Delsarte–Yudin and Cohn–Woo three-point bounds for 25 particles on the sphere S⁵ with the Riesz repulsion 1/r⁴

N = 25 classical particles lie on the unit sphere in ℝ⁶, and r is the chord between two. The energy E sums 1/r⁴ over all 300 pairs, and E₀ is its minimum.

Bounds are rounded outwards (lower ones down, upper ones up). The percentages that pairs and triples leave or close come from the printed bounds.

With t = x·y = 1 − r²/2, a pair has f(t) = 1/(2 − 2t)². The zonal polynomials of S⁵ are P₁ = t, P₂ = (6t² − 1)/5, P₃ = (8t³ − 3t)/5, P₄ = (80t⁴ − 48t² + 3)/35, … By the addition theorem, each structure factor S_k = 1 + (2/25) Σ_pairs P_k(t) is a sum of squares. For h = Σ c_k P_k,
E = 312.5 c₀ − 12.5 h(1) + Σ_pairs (f − h) + 12.5 Σ_(k≥1) c_k S_k,
so E₀ ≥ 312.5 c₀ − 12.5 h(1) if h ≤ f and c₁, c₂, … ≥ 0.

Where should h touch f? The uniform moments are ⟨t^j⟩ = 0, 1/6, 0, 1/16, … If S₁ to S_m vanished, a particle's 24 partners would have Σ t^j = 25⟨t^j⟩ − 1 = −1, 19/6, −1, 9/16, … up to j = m. Rule m, the Gauss or Radau quadrature for these sums, puts w partners at each root t of a polynomial. As f's derivatives are nonnegative, its Hermite interpolant there is an h ≤ f. Each has c_k ≥ 0, and proves E₀ ≥ 12.5 Σ w f. The last column is the rule's own 1 + Σ w P_(m+1)(t), which no real configuration can make negative. All entries are calculated from the unrounded t and w.
m | polynomial | t (w) | f(t) | lower bound | S_(m+1)
1 | 24t + 1 | −1/24 (24) | 0.2304 | 69.1 | −3.8
2 | (t + 1)(138t − 13) | −1 (2.98), 0.094 (21.02) | 0.06250, 0.3047 | 82.3 | −3.1
3 | 108t² + 30t − 13 | −0.513 (8.88), 0.235 (15.12) | 0.1093, 0.4270 | 92.836 | 0.22
At m = 4 the rule needs w = −0.29 at t = −1. Rule 3 has S₅ = 2.4, S₆ = 1.5, S₇ = 0.032, S₈ = 0.87, S₉ = 1.3, and nothing negative up to k = 16, so by duality those degrees add nothing.

For an explicit h of degree 3, round the nodes to −0.5, −0.5, 0.25, 0.25 (doubled where h is tangent). Calculated unrounded and shown to 5 decimals, f's divided differences are
order 0: 0.11111, 0.11111, 0.44444, 0.44444
order 1: 0.14815, 0.44444, 1.18519
order 2: 0.39506, 0.98765
order 3: 0.79012
h = 0.11111 + 0.14815(t + 0.5) + 0.39506(t + 0.5)² + 0.79012(t + 0.5)²(t − 0.25)
= 0.23457 + 0.54321t + 0.98765t² + 0.79012t³
= 0.39918 + 0.83951 P₁ + 0.82305 P₂ + 0.49383 P₃.
Here f − h = (t + 0.5)²(t − 0.25)² f⁽⁴⁾(ξ)/24 ≥ 0, h(1) = 2.5556 and E₀ ≥ 92.79.

Could real particles follow rule 3? Call its shells A, B. The polynomials ℓ_a = Σ ℓ_ak P_k that are 1 on shell a and 0 on the others are 0.3142 − 1.3379 P₁, 0.6858 + 1.3379 P₁. Sums of their products would be uniform averages, so a pair in shell c, at t, would carry 25 Σ ℓ_ak ℓ_bk P_k(t)/n_k − ℓ_a(1)δ_bc − ℓ_b(1)δ_ac triangles with the other sides a and b, where n_k = 1, 6 counts harmonics. The table uses the unrounded t and ℓ.
ab on c | Gram determinant | count
AA on A | −0.058 | 0.692
AB on A | 0.543 | 7.186
BB on A | 0.57 | 7.936
AA on B | 0.543 | 4.219
AB on B | 0.57 | 4.659
BB on B | 0.86 | 9.463
The count is positive, although a negative determinant forbids the triangle, for AA on A. About one particle, each of its B partners would see others at azimuthal cosines −0.601 (×4.659), 0.19 (×9.463), so (from the unrounded values) their structure factors on S⁴ would start 0, 0, 0.1, 0.85, 2.43, 0.85.

For three distinct particles x, y, z let u = x·y, v = x·z, p = y·z − uv and q = (1 − u²)(1 − v²). The zonal polynomials of the azimuths about x become Q₀ = 1, Q₁ = p, Q₂ = (5p² − q)/4, Q₃ = (7p³ − 3pq)/4, Q₄ = (21p⁴ − 14p²q + q²)/8, Q₅ = (33p⁵ − 30p³q + 5pq²)/8, … Averaged over triples, M_k[i, j] = 23⟨u^i v^j Q_k⟩ + ⟨u^(i+j) (1 − u²)^k⟩ is positive semidefinite, by the same addition theorem, and the Gram determinant requires q ≥ p². A semidefinite program adds this up to total degree D, and interval arithmetic verifies its bound.
D | moments | nearest shells t (w) with w > 0.06, uncertified | lower bound | seconds
6 | 22 | −0.51 (8.9), 0.23 (15.1) | no gain | 0.2
8 | 40 | −0.51 (8.9), 0.23 (15.1) | no gain | 0.4
10 | 66 | −0.67 (0.4), −0.5 (8.5), −0.15 (0.1), 0.24 (15) | 92.944 | 0.4
12 | 101 | −0.65 (0.4), −0.51 (8.3), −0.27 (0.3), 0.09 (0.1), 0.24 (14.9) | 92.955 | 3.8
14 | 146 | −0.59 (1.2), −0.5 (7.6), −0.16 (0.2), 0.24 (14.9) | 92.958 | 12
16 | 203 | −0.61 (1), −0.5 (7.8), −0.25 (0.2), 0.1 (0.1), 0.24 (14.9) | 92.966 | 30

The best of 1000 numerical descents has, numerically, 5 kinds of site (9 + 6 + 6 + 3 + 1), with t from −0.714 to 0.329. Its verified energy gives 92.966 ≤ E₀ ≤ 93.783. Pairs alone leave 1.0% of the upper bound. Triples close 0% of that at D = 6, 0% at D = 8, 11.4% at D = 10, 12.6% at D = 12, 12.9% at D = 14 and 13.7% at D = 16, leaving 0.87%.

At D = 10 the gain over pairs (uncertified) falls to under 1% without q ≥ p², 88% without M₀, 31% without M₁ and under 1% without M₂. It stays above 95% without any one of M₃, M₄ and M₅. At D = 16, S₁ to S₅ are 0, 0, 0.0055, 0.24, 2.3 in the relaxed optimum (where 0 means under 10⁻⁴) and 0.00030, 0.012, 0.060, 0.26, 2.2 in the trial. On the trial, the certificate's slack comes from penalized triangles (40%), M₂ (30%), M₃ (14%), M₁ (10%), M₀ (6%) and smaller terms (under 1%). No pair's slack can exceed the gap, so interval bounds on it show that a ground state has every r ≥ 0.46.